Stark shift of benzoyl fluoride at 3 kV/cm

Treat benzoyl fluoride (SMILES O=C(F)c1ccccc1), with the dihedral O–C–C–C near 0°, as a rigid rotor with principal axes a, b and c, ignoring nuclear spin and any torsion or inversion (whose tunnelling can average away a component of a real dipole). Its calculated dipole (B3LYP/def2-SVPD) is 3.99 D along the a axis and 0.78 D along the b axis. With no angular momentum about the field, a state is a function of the field's direction n = (x, y, z) in the frame (a, b, c). In GHz, with its rounded rotational constants, a coupling of 0.5034 per D·kV/cm and L = −i n×∇ on the unit sphere,

H = 3.82 L_x² + 1.21 L_y² + 0.917 L_z² − 6.03x − 1.18y.

Bound its lowest eigenvalue E, and how well 3 kV/cm orients the dipole. All claims are about this model, not about experiment.

Bounds, including derived ones and any figure marked "at least", are rounded outwards (lower ones down, upper ones up), and the field term's minimum is rounded down. Gaps and percentages come from the printed bounds.

The field term alone gives E ≥ −6.14438. To use the kinetic energy, take Barta's bound E ≥ min Hψ/ψ with ψ = exp(k·n). The linear part of this local energy is (2.127k_x − 6.03)x + (4.737k_y − 1.18)y, when k_z = 0, and the rest is −3.82(n×k)_x² − 1.21(n×k)_y² − 0.917(n×k)_z². Cancelling the linear part, with k ≈ (2.83, 0.249, 0), proves E ≥ −9.97, worse than before. The better choice k = (1.3, 0.16, 0) has

Hψ/ψ ≈ −3.2649x − 0.4221y − 0.0235x² + 0.3815xy − 1.5497y² − 2.1427z².

Add 2.143(x² + y² + z² − 1), which is zero, and complete the squares:

2.12(x + 0.08999y − 0.7702)² + 0.5761(y − 0.1113)² + 0.000308z² − 3.4074.

Done in exact fractions, this gives E ≥ −3.408.

From above, k = (1.63, 0.2, 0) has |⟨n⟩| = coth 2|k| − 1/(2|k|) = 0.698345, with |k| = 1.64222, and energy (0.698345/1.64222)(1.0635·1.63² + 2.3685·0.2² − 6.03·1.63 − 1.18·0.2). Hence E ≤ −3.038.

For a convergent ladder, keep the spherical harmonics up to J, and within the rest replace the field term by its minimum, about −6.14438. That lowers H and leaves only shell J + 1 coupled; higher shells lie above 0.917(J + 2)(J + 3) − 6.14438. At J = 0 the coupled levels solve E = −6.03²/[3(−4.017 − E)] − 1.18²/[3(−1.407 − E)], the rest of shell 1 lies at −1.114, and the bound is the least of all these.

J | lower | Ritz (upper) | gap/|E| | time
0 | −6.1 | 0 | 200% | 5 ms
1 | −3.8 | −2.6 | 39% | 5 ms
2 | −3.076 | −3.026 | 1.6% | 6 ms
3 | −3.0561 | −3.0550 | 0.036% | 7 ms
4 | −3.055788 | −3.055776 | 0.00039% | 9 ms
5 | −3.0557855 | −3.0557853 | 6.5×10⁻⁶% | 8 ms

So the exponentials miss E by 12% from below and 0.58% from above, and the ladder passes them at J = 2 and J = 3. Second-order perturbation theory, −(6.03²/2.127 + 1.18²/4.737)/3 = −5.80, is too low by at least 2.7. Harmonic libration about the field, with quanta 3.357 and 4.007, gives half their sum less 6.14438, or −2.462, too high by at least 0.59. Taken alone, the dipole along a gives [−3.0083, −3.0082] and the dipole along b gives [−0.096658, −0.096657]; their sum is too low by at least 0.049.

E is concave in the field, and its slope against the relative field is −√(6.03² + 1.18²)⟨cos⟩, for the angle between dipole and field. At 2.97 and 3.03 kV/cm it is at least −3.012956 and −3.098711, against at most −3.055785 midway. So (−3.012956 + 3.055785)/0.01 ≤ √(6.03² + 1.18²)⟨cos⟩ ≤ (−3.055785 + 3.098711)/0.01, and for benzoyl fluoride ⟨cos⟩ lies in [0.6970, 0.6987]. The last Ritz state has ⟨n⟩ = (0.695, 0.08, 0), uncertified, for a dipole along (0.981, 0.192, 0). The next eigenvalue of this H, 2.127 above E without a field, lies in [2.501723, 2.501727] by the last row's matrices, which is 5.55750 to 5.55752 above it.

Gaps and ratios use the printed bounds unless stated. Intermediate decimals and uncertified values are each rounded from full precision, but the libration estimate uses the printed ones. The comparisons with E use the table's best bounds, which are tighter than the worked exponentials'.